The saturation field of the spin-(1, 3/2, ½) Heisenberg chain with pendant triangles

Each cell n ∈ ℤ has spins aₙ, bₙ and cₙ of lengths 1, 3/2 and ½ (ħ = 1), and

H = H₀ − h Sᶻ_total, with H₀ = Σₙ [−aₙ·aₙ₊₁ + 0.5 (aₙ·bₙ + aₙ·cₙ) + bₙ·cₙ].

Bracket h_sat, the least h at which the polarized state is a ground state.

Upper bounds are rounded up, after adding a tiny safety margin.

The polarized state has ⟨H₀⟩ = −1 + 0.5 × 3/2 + 0.5 × 1/2 + 3/4 = 0.75 per cell. A magnon (one spin lowered by a step) of momentum k costs an eigenvalue of h + T, where the Hermitian matrix T has

T_aa = 1 − 2 cos k, T_bb = −1, T_cc = −2, T_ab = 0.25√6, T_ac = 0.25√2, T_bc = 0.5√3.

With u = cos k, det(h + T) = (h − 2.5)(h² − 2uh + 0.5h + u − 1). The largest root in h is the same at every k (a flat band). Below it a magnon lowers the energy, so h_sat ≥ h₁ = 2.5.

For each spin let ν = s − Sᶻ and β = S⁺/√(2s). Then, summing the quadratic form over sites, H = const + β†(h + T)β + V, with

V = Σₙ [−ν(aₙ)ν(aₙ₊₁) + 0.5 [ν(aₙ)ν(bₙ) + ν(aₙ)ν(cₙ)] + ν(bₙ)ν(cₙ) + (h + 1) ν(aₙ)(ν(aₙ) − 1)/2 + (h − 1) ν(bₙ)(ν(bₙ) − 1)/3].

Magnons attract through ν(aₙ)ν(aₙ₊₁), so h₁ might not suffice.

From above, H is the sum of the translates of

K = −a₁·a₂ + (1/2) (a₁·b₁ + a₁·c₁) + b₁·c₁ − h[(1/2) (aᶻ₁ + aᶻ₂) + bᶻ₁ + cᶻ₁],

whose polarized state lies below all its states with 1, 2, 3 and 4 magnons beyond h ≈ 2.50000, 1.969, 1.632 and 1.394 respectively (no larger number needs more than the highest of these), so h_sat ≤ 2.50001.

So 2.5 ≤ h_sat ≤ 2.50001, which is within 0.00001 of h₁.

With coupling g on bₙ·cₙ, the cluster a₁…c₂ confirms each h₁ as h_sat to 0.00001:

g | h₁ | reached at
0.25 | 1.5 | k = 0
0.5 | 1.5 | every k
1.5 | 3.5 | every k
2 | 4.5 | every k
3 | 6.5 | every k